A ground-state bootstrap for a spin-½ chain with XIX, YXY and Z terms

Each site n ∈ ℤ has a spin ½, with Pauli matrices Xₙ, Yₙ, Zₙ, and

H = Σₙ [XₙXₙ₊₂ − YₙXₙ₊₁Yₙ₊₂ − 0.5 Zₙ].

Without a trial state, bound ⟨XₙXₙ₊₂⟩ and the energy per site, e, in every translation-invariant ground state.

Bounds are rounded outwards (lower ones down, upper ones up). Widths and percentages come from the printed bounds.

A ground state is stationary and no local operator A can lower its energy, so ⟨[H, A]⟩ = 0 and ⟨A†[H, A]⟩ ≥ 0. Here

[H, Xₙ] = 2i(−0.5Yₙ + Yₙ₋₂Xₙ₋₁Zₙ + ZₙXₙ₊₁Yₙ₊₂),
[H, Yₙ] = 2i(0.5Xₙ + Xₙ₋₂Zₙ + ZₙXₙ₊₂ − Yₙ₋₁ZₙYₙ₊₁),
[H, Zₙ] = 2i(−Xₙ₋₂Yₙ − YₙXₙ₊₂ − Yₙ₋₂Xₙ₋₁Xₙ + Yₙ₋₁YₙYₙ₊₁ − XₙXₙ₊₁Yₙ₊₂).

A semidefinite program over locally translation-invariant density matrices on four spins gives only ⟨XₙXₙ₊₂⟩ ≤ 1. Each line adds one equation, or the real part of one inequality, rescaled and with its strings translated to the origin. It was picked for its gain and brevity, from up to 12 violated ones tried at that step. Its value at the previous optimum and the program's new bound follow.
- A = Z₁Z₂: ⟨2X₁X₃ − Y₁X₂Y₃⟩ ≤ 0 (was 2.00), and now ⟨XₙXₙ₊₂⟩ ≤ 0.501.
- A = Y₁X₂ + iY₁Y₂: ⟨2Z₁ − Z₁Z₂ − 6X₁X₃ + 2X₁Z₂X₃ + 3Y₁X₂Y₃ + 2X₁X₃Z₄⟩ ≥ 1 (was 0.00), and now ⟨XₙXₙ₊₂⟩ ≤ 0.479.
- A = X₁ + 2iY₁ + 2iY₁Z₂: ⟨5Z₁ + 8Z₁Z₂ − 48X₁X₃ − 8X₁Y₂Y₃ − 16X₁Z₂X₃ + 28Y₁X₂Y₃ − 16X₁X₃Z₄⟩ ≥ 4 (was −1.56), and now ⟨XₙXₙ₊₂⟩ ≤ 0.436.
- A = X₁Y₂ + 2Y₁X₂ + 2iY₁Y₂: ⟨13Z₁ − 6Z₁Z₂ − 26X₁X₃ + 12X₁Z₂X₃ + 13Y₁X₂Y₃ + 4Z₁X₂X₄ + 8X₁X₃Z₄⟩ ≥ 6 (was 5.65), and now ⟨XₙXₙ₊₂⟩ ≤ 0.434.

Starting afresh from e ≤ 2.026:
- A = Z₁X₂ + 2iZ₁Y₂: ⟨5Z₁ − 36X₁X₃ + 8X₁Z₂X₃ + 22Y₁X₂Y₃ + 8X₁X₃Z₄ − 8Y₁X₂Y₃Z₄⟩ ≥ 4 (was −60.19), and now e ≤ 0.479.
- A = 2X₁X₂ + iY₁X₂: ⟨5Z₁ − 2Z₁Z₂ − 2X₁X₃ + 17Y₁X₂Y₃ − 4Z₁Y₂X₃Y₄⟩ ≥ 2 (was −8.79), and now e ≤ 0.288.
- A = Z₁ + 2Z₁Z₂: ⟨18X₁X₃ + 4X₁Z₂X₃ − 11Y₁X₂Y₃ + 4X₁X₃Z₄ − 4Y₁X₂Y₃Z₄⟩ ≤ 0 (was 12.11), and now e ≤ 0.136.
The short conditions tried left ⟨XₙXₙ₊₂⟩ ≥ −1 almost or wholly unchanged.

The state may be averaged over complex conjugation and over the Pauli strings that commute with H, which settles many equations. With the remaining ones that fit the window (for single strings A within it), and the inequalities of all A on k adjacent spins, the bounds are as follows. Widths are those of e, relative to the estimate |e| ≈ 1.31806 from the trial state below.

spins | k | equations | ⟨XₙXₙ₊₂⟩ | e | width / |e| | time
3 | 1 | 1 | −1 to 0.483 | −2.001 to −0.251 | 133% | 0.05 s
4 | 2 | 5 | −1 to 0.385 | −2.001 to −0.325 | 127% | 0.08 s
5 | 3 | 22 | −0.918 to 0.061 | −1.452 to −0.632 | 62% | 1 s
6 | 3 | 92 | −0.907 to 0.030 | −1.452 to −0.641 | 62% | 27 s

A matrix-product state of bond dimension 32 has ⟨XₙXₙ₊₂⟩ = −0.6461 and proves e ≤ −1.31806. On five spins:

conditions | ⟨XₙXₙ₊₂⟩
equations only | −0.951 to 1
equations, k = 1 | −0.951 to 0.409
equations, k = 2 | −0.951 to 0.341
equations, k = 3 | −0.918 to 0.061
e ≤ −1.31806 only | −0.931 to −0.325
equations, k = 3, e ≤ −1.31806 | −0.908 to −0.332

The interval from commutators, of width 0.979, is 1.6 times wider than the one from the trial energy, of width 0.606. On five spins positivity alone gives e ≥ −1.452, and commutators add nothing to these digits. Without a trial state, the best bounds are −0.907 ≤ ⟨XₙXₙ₊₂⟩ ≤ 0.030 and −1.452 ≤ e ≤ −0.641. They come from the first table's row for six spins. The programs' certificates are not printed.